Five neutrons in the 0i13/2 shell with a schematic force: bounds on the lowest I = 7/2 level

Five neutrons occupy one j = 13/2 orbit, a finite basis of 14 states. In MeV,
H = −3 n₀ + 3 n₂ − 2 n₄ − 2 n₆ − 3 n₈ + n₁₀ − 3 n₁₂,
where n_J counts the pairs of angular momentum J = 0, 2, …, 12. Bound E, the lowest of the five levels with total spin I = 7/2.

Bounds are rounded outwards (lower ones down, upper ones up), and the certificate's collected terms down. Gaps and percentages come from the printed numbers.

⟨H⟩ depends only on the mean n_J ≥ 0, so minimizing it under any conditions that every state obeys bounds E from below. There are 5·4/2 = 10 pairs, so E ≥ 10·(−3) = −30. Written as a sum over pairs, I² fixes X = 6 n₂ + 20 n₄ + 42 n₆ + 72 n₈ + 110 n₁₀ + 156 n₁₂ at I(I + 1) + 5·3·j(j + 1) = 63/4 + 2925/4 = 747. These sum rules still give −30.00, at n₈ = 271/28 and n₁₂ = 9/28.

The square of the rank-k multipole operator (k = 2, …, 13) can't be negative. Recoupled into pairs, it is G_k = 5 + 2 Σ R_k(J) n_J ≥ 0, with R_k(J) = −14{13/2 13/2 J; 13/2 13/2 k} (a 6j symbol). With v particles unpaired (the seniority), the quasi-spin Casimir gives n₀ = (5 − v)(11 − v)/28. The levels divide into 1 with v = 3 and 4 with v = 5, so n₀ ≤ 4/7.

Of these 13 inequalities the minimum violates four. Each step imposes the violated one that raises the bound most. Bounds come from the unrounded minima.
1. G₅ = 5 − (184756 n₀ + 39083 n₂ − 81415 n₄ − 2886 n₆ + 64614 n₈ − 60159 n₁₀ + 73931 n₁₂)/92378 is −2.03 there. Imposing G₅ ≥ 0 gives E ≥ −28.67, at n₄ ≈ 1.3350, n₈ ≈ 7.5172 and n₁₂ ≈ 1.1478. In its place, G₉ (which was −0.94) would give −29.39, G₂ (which was −2.9) would give no gain and G₁₀ (which was −1.8) would give no gain.
2. G₉ = 5 − (193154 n₀ − 96577 n₂ + 74727 n₄ − 68471 n₆ + 59179 n₈ + 38051 n₁₀ + 2171 n₁₂)/96577 is −0.665 there. Imposing G₉ ≥ 0 gives E ≥ −28.42, at n₄ ≈ 1.12, n₆ ≈ 0.462, n₈ ≈ 7.23 and n₁₂ ≈ 1.18.
Now all 13 hold. For a certificate, subtract the conditions with rounded multipliers, collect terms, and give all 10 pairs the lowest coefficient:
H ≥ H − 0.608 G₅ − 0.377 G₉ + 0.00192 (X − 747)
≥ −6.3593 − 1.0300 n₀ + 2.8917 n₂ − 2.2058 n₄ − 2.2057 n₆ − 2.2055 n₈ + 0.9637 n₁₀ − 2.2055 n₁₂
≥ −6.3593 − 10·2.2058 ≥ −28.42.
Leaving out one group at a time, the linear program falls to −29.65 without the odd-rank G_k, and can spare seniority or the even-rank G_k.

Trial states in this sector bound E from above. The one of seniority 3, with n_J ≈ 0.57, 0.59, 1.49, 1.25, 1.69, 3.24, 1.18, gives E ≤ −10.77. One of greatest G₂, with n_J ≈ 0.09, 1.51, 1.80, 1.01, 1.91, 1.11, 2.56, gives E ≤ −13.64. The best I = 7/2 vector in 93 determinants (30 ms), with n_J ≈ 0.04, 0.44, 1.66, 1.27, 4.09, 0.60, 1.91, gives E ≤ −22.02. The best vector's excess of 6.40 MeV over −28.42 comes from the certificate's terms (multiplier times value in the unrounded state), led by 5.0975·0.443 for n₂ (35%), 3.1695·0.597 for n₁₀ (30%), 0.608·2.24 for G₅ (21%) and 0.377·2.21 for G₉ (13%).

For O of the form a†a†a† (T1) or a†a†a (T2), the three-body terms of O†O + OO† ≥ 0 cancel, which leaves 34 matrix conditions on the n_J, of size ≤ 7. Step 2 violates 13, above all T2 at rank 17/2. That one implies −94 n₀ + 216 n₂ + 19 n₄ + 82 n₆ − 47 n₈ + 35 n₁₂ ≥ 0, where step 2 has −239, and this cut alone gives −27.18. With all 34, a minimum (uncertified) has n_J ≈ 0.00, 0.00, 1.62, 1.87, 4.52, 0.00, 1.99.
conditions | E ≥ | gap | time
sum rules | −30.00 | 114% | <1 ms
linear program | −28.42 | 92% | 1 ms
+ T1 | −28.32 | 90% | 20 ms
+ T2 | −26.51 | 64% | 60 ms
Gaps to the upper bound are shares of the 6.97 MeV of binding below −15.05, the mean energy of all states. So −26.51 ≤ E ≤ −22.02 MeV, with the lower bound from the T2 row, whose own certificate isn't printed.

Adding ⟨H⟩ ≤ −22.02 and extremizing each n_J encloses its mean in the true lowest state.
J | linear program | + T1, T2
0 | 0.00 to 0.58 | 0.00 to 0.58
2 | 0.00 to 1.14 | 0.00 to 0.93
4 | 0.00 to 5.01 | 0.55 to 3.19
6 | 0.00 to 5.37 | 0.33 to 3.64
8 | 0.00 to 7.36 | 0.97 to 5.27
10 | 0.00 to 1.68 | 0.00 to 1.20
12 | 0.58 to 4.11 | 1.15 to 3.24